20 electrons with spin and two valleys in a two-dimensional parabolic dot

N = 20 electrons with spin and two valleys have H = Σ½(pᵢ² + rᵢ²) + ΣV(rᵢⱼ) on ℝ², in oscillator units, with V = 0.5/r for each of 190 pair distances r. E is the ground-state energy.

Bounds are rounded outwards (lower ones down, upper ones up), and the constants in the Onsager bound in the safe direction. Gaps come from the printed numbers.

Filling shells gives 4 × 1 + 8 × 2 + 8 × 3 = 44 for V = 0, of which 43 is internal. Keeping fractions x of the internal kinetic energy and y of the trap leaves 43√(xy).

Tangent: convexity in r² gives 1/r ≥ 3/(2 × 2.6) − r²/(2 × 2.6³). Over 190 pairs that uses 20 × 0.5/2.6³ = 0.56896 of the trap, so E ≥ 1 + 43√0.43104 + 142.5/2.6, at least 84.03.

Pairs: give them 0.3 of the kinetic energy and 0.71 of the trap, as 0.6p²/20 + 0.71r²/40 + 0.5/r each. Its levels are certified to be at least 0.3502 if even and 0.3556 if odd, and the Young diagram [4⁵] allows the most even pairs, (190 − 10)/2 = 90. So E ≥ 1 + 43√(0.7 × 0.29) + 90 × 0.3502 + 100 × 0.3556 ≥ 87.45. Giving them everything, as Hall and Post do, yields 85.63.

Onsager: centre a countercharge 20 on the centre of mass, ρ = 0, with surface density ∝ √(3.4² − ρ²). In the plane its potential is at least 15π(1 − ρ²/23.12)/3.4, and its self-energy is 120π/3.4. Spreading each electron on a sphere of radius 3.4/√60 costs at most √60/3.4. As field energy is positive, ΣV + 0.59948 × ½Σρᵢ² ≥ 0.5 × (166.319 − 45.565) up to rounding, so E ≥ 1 + 43√0.40052 + 60.377, at least 88.59.

From above, average the C(12, 8) determinants of least quanta at internal frequency Ω. By relative quanta q, with 1/r in units of √(πΩ/2):
q | pairs | ⟨1/r⟩ | product
0 | 1095/22 | 1 | 49.773
1 | 840/11 | 1/2 | 38.182
2 | 360/11 | 1/2 | 16.364
3 | 290/11 | 3/8 | 9.886
4 | 105/22 | 3/8 | 1.790
The sum is 115.995, so the energy is 1 + 21.5(Ω + 1/Ω) + 72.689√Ω, and Ω = 0.55 gives E ≤ 105.83.

Relative to the shift 105.83 − 44, the gaps are 35% for the tangent, 30% for pairs and 28% for Onsager, so 88.59 ≤ E ≤ 105.83.

For other N:
N | free | tangent point | tangent bound | radius | Onsager | Ω | upper
10 | 16 | 2.15 | 27.27 | 2.9 | 26.71 | 0.6 | 33.74
19 | 41 | 2.6 | 77.44 | 3.35 | 81.20 | 0.56 | 97.36
21 | 47 | 2.65 | 90.80 | 3.45 | 96.20 | 0.55 | 114.54
40 | 120 | 3.15 | 258.12 | 4.1 | 290.33 | 0.5 | 331.17